Casimir bounds for V₈ as a trivalent cage of 2 triangles, 2 quadrilaterals and 2 pentagons

All 8 sites are V⁴⁺ (s = 1/2). H = Σ J Sᵢ·Sⱼ over 12 bonds (model values, cm⁻¹):
J = 120 on 1–2, 1–3, 1–6, 2–3, 2–7, 3–4, 4–5, 4–8, 5–6, 5–8, 6–7, 7–8
Bound E₀, the lowest of its 256 energies, by splitting H into solvable pieces.

Bounds are rounded outwards (lower ones down, upper ones up). Gaps, the slack and its shares come from the printed numbers.

If H is a sum of pieces, E₀ is at least the sum of their lowest eigenvalues. S(A) sums the spins on the sites A, so S(A)² = Σ s(s+1) + 2Σ Sᵢ·Sⱼ. Two such spins of sizes a and b, coupled to c (written a ⊗ b → c), have S(A)·S(B) = [c(c+1) − a(a+1) − b(b+1)]/2. Images are under the 4 symmetries generated by (1 2)(5 8)(6 7) and (1 5)(2 8)(3 4).

Minimizing each bond, E₀ ≥ −12×120×(1/2)×(1/2 + 1) = −1080. That would need S₁·S(2,3,6) = −3×0.75 = −2.25, below its minimum −1.25.

A star is a site with some of its neighbours. A linear program shares the couplings among stars:
  60 S₁·S(2,3,6) ≥ −60×(1/2)×(3/2 + 1) = −75; likewise S₂·S(1,3,7), S₅·S(4,6,8) and S₈·S(4,5,7)
  60 S₃·S(1,2,4) ≥ −60×(1/2)×(3/2 + 1) = −75; likewise S₄·S(3,5,8)
  60 S₆·S(1,5,7) ≥ −60×(1/2)×(3/2 + 1) = −75; likewise S₇·S(2,6,8)
Pairs in several pieces get their full J: 2×60 = 120 on 1–2, 1–3, 1–6, 3–4, 6–7 (and pairs equivalent by symmetry). So E₀ ≥ −4×75 − 2×75 − 2×75 = −600. No weights do better: ⟨Sᵢ·Sⱼ⟩ = −0.5 on 1–2, 1–6, 2–7, 5–6, 5–8, 7–8; −0.25 on 1–3, 2–3, 4–5, 4–8, 6–7; −0.75 on 3–4 obeys all such inequalities at this energy. But it makes S(1,2,3)² = 2.25 + 2×(−0.5 − 2×0.25) = 0.25, below its minimum 0.75.

Adding triangles:
  60 S₆·S(1,5,7) ≥ −60×(1/2)×(3/2 + 1) = −75; likewise S₇·S(2,6,8)
  60 S(1,2,3)² ≥ 60×(1/2)×(3/2) = 45; likewise S(4,5,8)²
  60 S₆·S(1,5) ≥ −60×(1/2)×(1 + 1) = −60; likewise S₇·S(2,8)
  120 S₃·S₄ ≥ −120×(1/2)×(1/2 + 1) = −90
Pairs in several pieces get their full J: 2×60 = 120 on 1–6, 6–7 (and pairs equivalent by symmetry). Subtract the squares' s(s+1) terms, 360×0.75 = 270. So E₀ ≥ −2×75 + 2×45 − 2×60 − 90 − 270 = −540. Bicliques such as S(1,7)·S(2,6) gain nothing.

S(A)², S(B)² and S(A)·S(B) commute, so mixed pieces are solvable too, bonded or not:
  2 S(3,4)·S(1,2,5,6,7,8) + 6 S(1,2,5,6,7,8)² is least at 1 ⊗ 0 → 1: 2×0 + 6×0 = 0
  12 S(1,2,6)·S(3,5,7) + 10 S(1,2,6)² + 2 S(3,5,7)² is least at 3/2 ⊗ 3/2 → 0: 12×(−3.75) + 10×3.75 + 2×3.75 = 0 [4 images]
  22 S(1,3)·S(2,4,6) + 27.5 S(1,3)² is least at 1 ⊗ 3/2 → 1/2: 22×(−2.5) + 27.5×2 = 0 [4 images]
  −18 S(1,3)·S(5,7,8) + 4.5 S(1,3)² + 6 S(5,7,8)² is least at 1 ⊗ 3/2 → 5/2: −18×1.5 + 4.5×2 + 6×3.75 = 4.5 [4 images]
  30 S₆·S(1,5,7) ≥ −30×(1/2)×(3/2 + 1) = −37.5; likewise S₇·S(2,6,8)
  −11 S₆·S(2,3,4) + 4 S(2,3,4)² is least at 1/2 ⊗ 1/2 → 1: −11×0.25 + 4×0.75 = 0.25 [4 images]
  −31 S₁·S₇ ≥ −31×(1/2)×(1/2) = −7.75; likewise S₂·S₆, S₅·S₇ and S₆·S₈
Pairs in several pieces get their full J: 2×22 + 2×20 + 3×12 = 120 on 1–2; 55 + 22 + 2×12 + 9 + 8 + 2 = 120 on 1–3; 22 + 8 + 4 + 2 − 2×18 = 0 on 1–4; 3×12 − 2×18 = 0 on 1–5, 1–8; 30 + 22 + 20 + 4×12 = 120 on 1–6; 20 + 3×12 + 4 − 11 − 18 − 31 = 0 on 1–7; 4×22 + 4×8 = 120 on 3–4; 22 + 12 + 4 + 2 − 2×11 − 18 = 0 on 3–6; 2×30 + 5×12 = 120 on 6–7 (and pairs equivalent by symmetry). Subtract the squares' s(s+1) terms, 556×0.75 = 417. So E₀ ≥ 4×4.5 − 2×37.5 + 4×0.25 − 4×7.75 − 417 = −504.

Any state's mean energy bounds E₀ from above. A collinear state with 2, 3, 6, 8 down frustrates 2–3, 4–5 and gives −10×30 + 2×30 = −240. In a coupled state Sᵢ acts as gᵢS(A) (projection theorem), with g = 1 at first. Joining A to B adds the energy K times the product S(A)·S(B), where K = Σ J gᵢgⱼ over the bonds between them:
  Align S(1,7) to 1: g = 1/2.
  Align S(6,8) to 1: g = 1/2.
  S₃ with S₄, 1/2 ⊗ 1/2 → 0: product (0 − 0.75 − 0.75)/2 = −0.75, K = 120, energy −90.
  S₅ with S(6,8), 1/2 ⊗ 1 → 1/2: product (0.75 − 0.75 − 2)/2 = −1, K = 2×120×(1/2) = 120, energy −120; g scales by (0.75 − 1)/0.75 = −1/3 and 4/3.
  S(1,7) with S₂, 1 ⊗ 1/2 → 1/2: product (0.75 − 2 − 0.75)/2 = −1, K = 2×120×(1/2) = 120, energy −120; g scales by (2 − 1)/0.75 = 4/3 and −1/3.
  S(1,2,7) with S(5,6,8), 1/2 ⊗ 1/2 → 0: product (0 − 0.75 − 0.75)/2 = −0.75, K = 3×120×(2/3)×(2/3) = 160, energy −120.
So E₀ ≤ −90 − 3×120 = −450, with S = 0.

method | certified E₀ | relative gap to −477.79
12 bonds | ≥ −1080.00 | 126%
+ 32 stars | ≥ −600.00 | 26%
+ 2 triangles | ≥ −540.00 | 13%
+ 2 bicliques | ≥ −540.00 | 13%
23 pieces as above | ≥ −504.00 | 5.5%
SDP, ⟨O†O⟩ ≥ 0 for O linear in the spins (10 moments, <0.1 s) | ≥ −779.44 | 63%
SDP, O quadratic (73 moments, <0.1 s) | ≥ −479.07 | 0.27%
collinear | ≤ −240.00 | 50%
coupled | ≤ −450.00 | 5.8%
diagonalization (blocks ≤ 28, <0.1 s) | −477.80 to −477.79 | 0

Uncertified ⟨Sᵢ·Sⱼ⟩, averaged over images, in the ground state (coupled state in brackets): −0.495 (−0.500) on 1–2, −0.066 (0.000) on 1–3, −0.416 (−0.417) on 1–6, −0.700 (−0.750) on 3–4, −0.365 (−0.333) on 6–7. The last split's slack, −477.79 + 504 = 26.21, divides among its pieces by how far their means in that state (from unrounded correlations) exceed their minima:
piece | mean | minimum | share with images
−18 S(1,3)·S(5,7,8) + 4.5 S(1,3)² + 6 S(5,7,8)² | 6.68 | 4.5 | 33%
22 S(1,3)·S(2,4,6) + 27.5 S(1,3)² | 1.64 | 0 | 25%
30 S₆·S(1,5,7) | −35.9 | −37.5 | 12%
−11 S₆·S(2,3,4) + 4 S(2,3,4)² | 0.89 | 0.25 | 10%
12 S(1,2,6)·S(3,5,7) + 10 S(1,2,6)² + 2 S(3,5,7)² | 0.60 | 0 | 9%
−31 S₁·S₇ | −7.16 | −7.75 | 9%
2 S(3,4)·S(1,2,5,6,7,8) + 6 S(1,2,5,6,7,8)² | 0.40 | 0 | 2%

Diagonalization finds S = 0 for the ground state. It puts other total spins, led by 1, above −396.85, so at least 80.94 cm⁻¹ higher.